Anticommutators of three-fermion operators for the Hubbard model on a graph of nine sites and eleven bonds

The number of electrons is free. H is the hopping below for each spin, plus U(n↑ − ½)(n↓ − ½) on each site. Enclose the lowest eigenvalue E₀ for
  (a) the hopping (−c₁†c₂ − 4c₁†c₃ − 4c₂†c₄ − 3c₃†c₄ − 3c₃†c₅ − c₄†c₆ − 4c₄†c₇ − c₅†c₇ − 4c₅†c₈ − 3c₇†c₉ − c₈†c₉ + h.c.), with U = 8, 16, 8, 8, 16, 8, 16, 16, 16 site by site
  (b) the hopping (−3c₁†c₂ − 2c₁†c₃ − 4c₂†c₄ − 3c₃†c₄ − 4c₃†c₅ − 3c₄†c₆ − 2c₄†c₇ − 2c₅†c₇ − 4c₅†c₈ − 2c₇†c₉ − 4c₈†c₉ + h.c.), with U = 8
  (c) the hopping (−3c₁†c₂ − 2c₁†c₃ − 3c₂†c₄ − c₃†c₄ − 2c₃†c₅ − 2c₄†c₆ − 3c₄†c₇ − 2c₅†c₇ − c₅†c₈ − 2c₇†c₉ − 2c₈†c₉ + h.c.), with U = 24

Bounds are rounded outwards (lower ones down, upper ones up). Percentages come from the rounded numbers as printed.

(a) For the annihilator χ of one site and spin, let ζ = 2n − 1 for the opposite spin there. Let η be (U/8)ζχ plus each neighbour's annihilator times a share of that bond's hopping. Then η†η + ηη† is the number r², the sum of the squared coefficients. With A = rχ + η and B = rχ − η, A†A + BB† = 2r(r + K), where K is the site's shares of the bonds plus half its interaction. So K ≥ −r. Take
  at c₁, η = ζc₁ − (1/2)c₂ − c₃, r² = 1 + 1/4 + 1 = 9/4
  at c₂, η = 2ζc₂ − (1/2)c₁ − (3/2)c₄, r² = 4 + 1/4 + 9/4 = 13/2
  at c₃, η = ζc₃ − 3c₁ − (3/2)c₄ − (3/2)c₅, r² = 1 + 9 + 9/4 + 9/4 = 29/2
  at c₄, η = ζc₄ − (5/2)c₂ − (3/2)c₃ − c₆ − 2c₇, r² = 1 + 25/4 + 9/4 + 1 + 4 = 29/2
  at c₅, η = 2ζc₅ − (3/2)c₃ − (1/2)c₇ − 2c₈, r² = 4 + 9/4 + 1/4 + 4 = 21/2
  at c₆, η = ζc₆, r² = 1
  at c₇, η = 2ζc₇ − 2c₄ − (1/2)c₅ − (3/2)c₉, r² = 4 + 4 + 1/4 + 9/4 = 21/2
  at c₈, η = 2ζc₈ − 2c₅ − (1/2)c₉, r² = 4 + 4 + 1/4 = 33/4
  at c₉, η = 2ζc₉ − (3/2)c₇ − (1/2)c₈, r² = 4 + 9/4 + 1/4 = 13/2
Each bond's two shares add up to its hopping, so H is the sum of the K over sites and spins, and E₀ ≥ −2(3/2 + √26/2 + √58/2 + √58/2 + √42/2 + 1 + √42/2 + √33/2 + √26/2) = −5 − 2√26 − √33 − 2√42 − 2√58 ≥ −49.1357.

For an upper bound, use a product of dimers, between which hopping has mean 0. A dimer with hopping t and repulsions U and U′ has the ground-state energy −√(4t² + (U + U′)²/16), and a lone electron has −U/4. Take the dimers 1–3, 2–4, 5–8 and 7–9, and one electron on each remaining site. Then E₀ ≤ −√(64 + 16) − √(64 + 36) − √(64 + 64) − √(36 + 64) − 2 = −22 − 8√2 − 4√5 ≤ −42.2579.

Hence −49.1357 ≤ E₀ ≤ −42.2579, a gap of 48% of the trial energy's depth below the level of separate atoms (at −28).

(b) Take
  at c₁, η = ζc₁ − (3/2)c₂ − c₃, r² = 1 + 9/4 + 1 = 17/4
  at c₂, η = ζc₂ − (3/2)c₁ − (3/2)c₄, r² = 1 + 9/4 + 9/4 = 11/2
  at c₃, η = ζc₃ − c₁ − c₄ − (3/2)c₅, r² = 1 + 1 + 1 + 9/4 = 21/4
  at c₄, η = ζc₄ − (5/2)c₂ − 2c₃ − (5/2)c₆ − (3/2)c₇, r² = 1 + 25/4 + 4 + 25/4 + 9/4 = 79/4
  at c₅, η = ζc₅ − (5/2)c₃ − (3/2)c₇ − 2c₈, r² = 1 + 25/4 + 9/4 + 4 = 27/2
  at c₆, η = ζc₆ − (1/2)c₄, r² = 1 + 1/4 = 5/4
  at c₇, η = ζc₇ − (1/2)c₄ − (1/2)c₅ − c₉, r² = 1 + 1/4 + 1/4 + 1 = 5/2
  at c₈, η = ζc₈ − 2c₅ − (5/2)c₉, r² = 1 + 4 + 25/4 = 45/4
  at c₉, η = ζc₉ − c₇ − (3/2)c₈, r² = 1 + 1 + 9/4 = 17/4
So E₀ ≥ −2(√17/2 + √22/2 + √21/2 + √79/2 + 3√6/2 + √5/2 + √10/2 + 3√5/2 + √17/2) ≥ −45.8625.

Take the dimers 1–2, 3–5, 4–6 and 8–9, and one electron on each remaining site. Then E₀ ≤ −√(36 + 16) − √(64 + 16) − √(36 + 16) − √(64 + 16) − 2 = −2 − 8√5 − 4√13 ≤ −34.3107.

Hence −45.8625 ≤ E₀ ≤ −34.3107, a gap of 71% of the trial energy's depth below the level of separate atoms (at −18).

(c) Take
  at c₁, η = 3ζc₁ − (3/2)c₂ − c₃, r² = 9 + 9/4 + 1 = 49/4
  at c₂, η = 3ζc₂ − (3/2)c₁ − (3/2)c₄, r² = 9 + 9/4 + 9/4 = 27/2
  at c₃, η = 3ζc₃ − c₁ − (1/2)c₄ − c₅, r² = 9 + 1 + 1/4 + 1 = 45/4
  at c₄, η = 3ζc₄ − (3/2)c₂ − (1/2)c₃ − c₆ − (3/2)c₇, r² = 9 + 9/4 + 1/4 + 1 + 9/4 = 59/4
  at c₅, η = 3ζc₅ − c₃ − c₇ − (1/2)c₈, r² = 9 + 1 + 1 + 1/4 = 45/4
  at c₆, η = 3ζc₆ − c₄, r² = 9 + 1 = 10
  at c₇, η = 3ζc₇ − (3/2)c₄ − c₅ − c₉, r² = 9 + 9/4 + 1 + 1 = 53/4
  at c₈, η = 3ζc₈ − (1/2)c₅ − c₉, r² = 9 + 1/4 + 1 = 41/4
  at c₉, η = 3ζc₉ − c₇ − c₈, r² = 9 + 1 + 1 = 11
So E₀ ≥ −2(7/2 + 3√6/2 + 3√5/2 + √59/2 + 3√5/2 + √10 + √53/2 + √41/2 + √11) ≥ −62.0871.

Take the dimers 1–2, 3–5, 4–7 and 8–9, and one electron on each remaining site. Then E₀ ≤ −√(36 + 144) − √(16 + 144) − √(36 + 144) − √(16 + 144) − 6 = −6 − 12√5 − 8√10 ≤ −58.1310.

Hence −62.0871 ≤ E₀ ≤ −58.1310, a gap of 96% of the trial energy's depth below the level of separate atoms (at −54).